Weighted clusters for the spin-1/2 Heisenberg model on a modulated face-centred cubic lattice, J = (−1, 0.5)

Spins 1/2 sit on an infinite face-centred cubic lattice with a periodic pattern of couplings. Its 3D cell has four sites (A1 to A4), and A2(−1,0,−1) is A2 shifted by (−1,0,−1) cells. Each cell's 24 bonds form two symmetry classes:
class 1, J₁ = −1: A1–A2, A1–A2(−1,0,−1), A1–A3, A1–A3(0,1,−1), A1–A4, A1–A4(−1,1,0), A2–A3, A2–A3(1,1,0), A2–A4, A2–A4(0,1,1), A3–A4, A3–A4(−1,0,1) (making separate nets)
class 2, J₂ = 0.5: A1–A2(−1,0,0), A1–A2(0,0,−1), A1–A3(0,1,0), A1–A3(0,0,−1), A1–A4(−1,0,0), A1–A4(0,1,0), A2–A3(1,0,0), A2–A3(0,1,0), A2–A4(0,1,0), A2–A4(0,0,1), A3–A4(−1,0,0), A3–A4(0,0,1) (making a connected net)
H = Σ J Sᵢ·Sⱼ counts each bond once, with ħ = 1. Bound the ground-state energy per site, e.

Bounds are rounded outwards (lower ones down, upper ones up), and a tiny safety margin can shift even round values. Gaps and percentages come from the printed numbers.

Let c₁, c₂ be the means of ⟨S·S⟩ over each class. Then e = −3c₁ + 1.5 c₂. Adding angular momenta shows −c₁ ≥ −1/4 on a bond and 6c₂ ≥ −2 on a six-arm star (A1, A2(−1,0,0), A2(0,0,−1), A3(0,1,0), A3(0,0,−1), A4(−1,0,0), A4(0,1,0)). Multiplying by 3 and 0.25 and summing gives e ≥ −1.2500.

Any state bounds e from above. These repeat a unit along the given cell vectors, perhaps with commuting or disjoint gates on top, so that interval arithmetic can evaluate them on the infinite lattice.
optimized unit | repeated by | e ≤
eight unentangled spins | (1,1,0) (1,0,1) (0,1,1) | −1.125 + 10⁻⁶
eight spins with 48 commuting gates exp(−iθSᶻSᶻ), one a bond, in local axes | (1,1,0) (1,0,1) (0,1,1) | −1.1533
one 16-site cluster | (1,0,1) (1,0,−1) (0,2,0) | −1.1385
one 16-site cluster joined by four 4-site gates | (1,1,−2) (1,0,1) (0,1,1) | −1.1471

For Anderson's cluster bound, spread one cell's total couplings, −12 for c₁ and 6 for c₂, over the matching terms in a cluster, to make an operator W. Averaged over its symmetry copies, ⟨W⟩ = 4e in the ground state, so e ≥ λ/4 for its lowest eigenvalue λ. The weights can be tuned, and other terms added with weights that cancel over equivalent places, since neither changes that average. These are six of 50 clusters tried with tuned weights, each the best trade-off of bound and simplicity in its size range, except III, picked as a weaker contrast:
I, A1 with four of its twelve neighbours: A1, A3(0,0,−1), A4(−1,0,0), A2(−1,0,0), A2(0,0,−1)
II, A1 with six of its twelve neighbours: A1, A2(−1,0,0), A2(0,0,−1), A3(0,1,0), A3(0,0,−1), A4(−1,0,0), A4(0,1,0)
III, a class-1 tetrahedron with three of its 24 neighbours and one further site: A1, A2, A3, A4, A1(0,−1,0), A3(0,0,−1), A4(−1,0,0), A2(−1,−1,−1)
IV, a class-1 tetrahedron with six of its 24 neighbours and one further site: A1, A2, A3, A4, A1(0,−1,0), A3(0,0,−1), A4(−1,0,0), A2(−1,−1,−1), A2(−1,0,0), A2(0,−1,0), A2(0,0,−1)
V, A1 with six of its twelve neighbours and six further sites: A1, A2(−1,0,0), A2(0,0,−1), A3(0,1,0), A3(0,0,−1), A4(−1,0,0), A4(0,1,0), A2(0,1,0), A3(−1,0,0), A4(0,0,−1), A2(−1,−1,−1), A3(1,1,−1), A4(−1,1,1)
VI, a class-1 tetrahedron with twelve of its 24 neighbours: A1, A2, A3, A4, A1(1,0,0), A1(0,−1,0), A1(0,0,1), A2(−1,0,0), A2(0,−1,0), A2(0,0,−1), A3(1,0,0), A3(0,1,0), A3(0,0,−1), A4(−1,0,0), A4(0,1,0), A4(0,0,1)

The table has certified lower bounds on e, with the number of free weights in brackets. The gap is from a row's best bound to the best trial state's energy, relative to that energy's magnitude, 1.1533.
cluster | sites | bonds by class | equal weights | tuned weights | added pair terms | added four-site terms | gap | seconds
I | 5 | 3+4 | −1.3126 | −1.3126 (2) | none free | −1.3126 (3) | 14% | <0.1
II | 7 | 6+6 | −1.2501 | none free | none free | none free | 8.4% | <0.1
III | 8 | 12+6 | −1.3508 | −1.3506 (1) | none free | none free | 17% | 0.2
IV | 11 | 15+12 | −1.2593 | −1.2485 (5) | −1.2354 (8) | −1.2352 (35) | 7.1% | 2
V | 13 | 18+6 | −1.2326 | −1.2206 (1) | −1.2206 (2) | −1.2205 (5) | 5.8% | 0.7
VI | 16 | 24+24 | −1.2099 | −1.1976 (2) | none free | not run | 3.8% | 17
On VI, tuned weights close 22% of the gap from −1.2099 and added pair terms none. The 7 sites of II beat the 8 of III by 0.1005.

Number the sites of VI from 1 to 16. Each row's terms share its weight evenly.
for | terms | equal weight | mean in a ground state of that W | tuned weight
c₁ | 1–2, 1–3, 1–4, 2–3, 2–4, 3–4 | −3 | 0.238 | −13.55
c₁ | 5–10, 5–15, 6–13, 6–14, 7–8, 7–12, 8–12, 9–11, 9–16, 10–15, 11–16, 13–14 | −6 | 0.247 | 0.07
c₁ | 5–11, 6–9, 7–16, 8–14, 10–13, 12–15 | −3 | 0.250 | 1.48
c₂ | 1–8, 1–10, 1–12, 1–13, 1–14, 1–15, 2–5, 2–7, 2–11, 2–12, 2–15, 2–16, 3–6, 3–7, 3–8, 3–9, 3–14, 3–16, 4–5, 4–6, 4–9, 4–10, 4–11, 4–13 | 6 | −0.315 | 6
Equal weights let c₁ be 0.238 on 1–2 but 0.250 on the equivalent 5–11. Tuning gives these two terms the weights −2.3 and 0.25, and both means become 0.248 in a mixture of the tuned W's lowest states. For total Sᶻ = 2, 3, 4, 5, 6, W's lowest levels are −4.7902, −4.7902, −4.7902, −4.1486, −3.3841, and no other sector goes below the least of them. With these rounded weights, interval Cholesky factorization proves W ≥ −4.7903, so e ≥ −1.1976.

So −1.1976 ≤ e ≤ −1.1533, which is 0.0283 to 0.0726 below the unentangled state's −1.125. Quantum Monte Carlo on 864 sites at temperature 1/40 gives an uncertified −1.1600 ± 0.0003, 85% of the way from the lower bound to the upper.
uncertified mean | optimum of cluster VI | best trial state | difference × coefficient in e
c₁ | 0.2476 | 0.2444 | 0.0096
c₂ | −0.3032 | −0.2801 | 0.0347
The last column adds up to 0.0443, which is cluster VI's gap.

Retuning cluster V, without added terms, at other values of J₂ gives these bounds, beside its uncertified means:
J₂ | e ≥ | c₁ | c₂
−0.1 | −0.8251 | 0.25 | 0.25
0.1 | −0.8400 | 0.25 | −0.31
0.3 | −1.0280 | 0.25 | −0.32
0.7 | −1.4152 | 0.24 | −0.33
0.9 | −1.6108 | 0.24 | −0.33
1.3 | −2.0036 | 0.24 | −0.33
Used as a trial state at another J₂, the original ground state has energy e + (3c₂)(J₂ − 0.5), which can't be below that row's bound. Since e ≤ −1.1533, J₂ = 1.3 gives c₂ ≥ (−2.0036 + 1.1533)/2.4 ≥ −0.355 and J₂ = 0.1 gives c₂ ≤ (−0.8400 + 1.1533)/(−1.2) ≤ −0.261.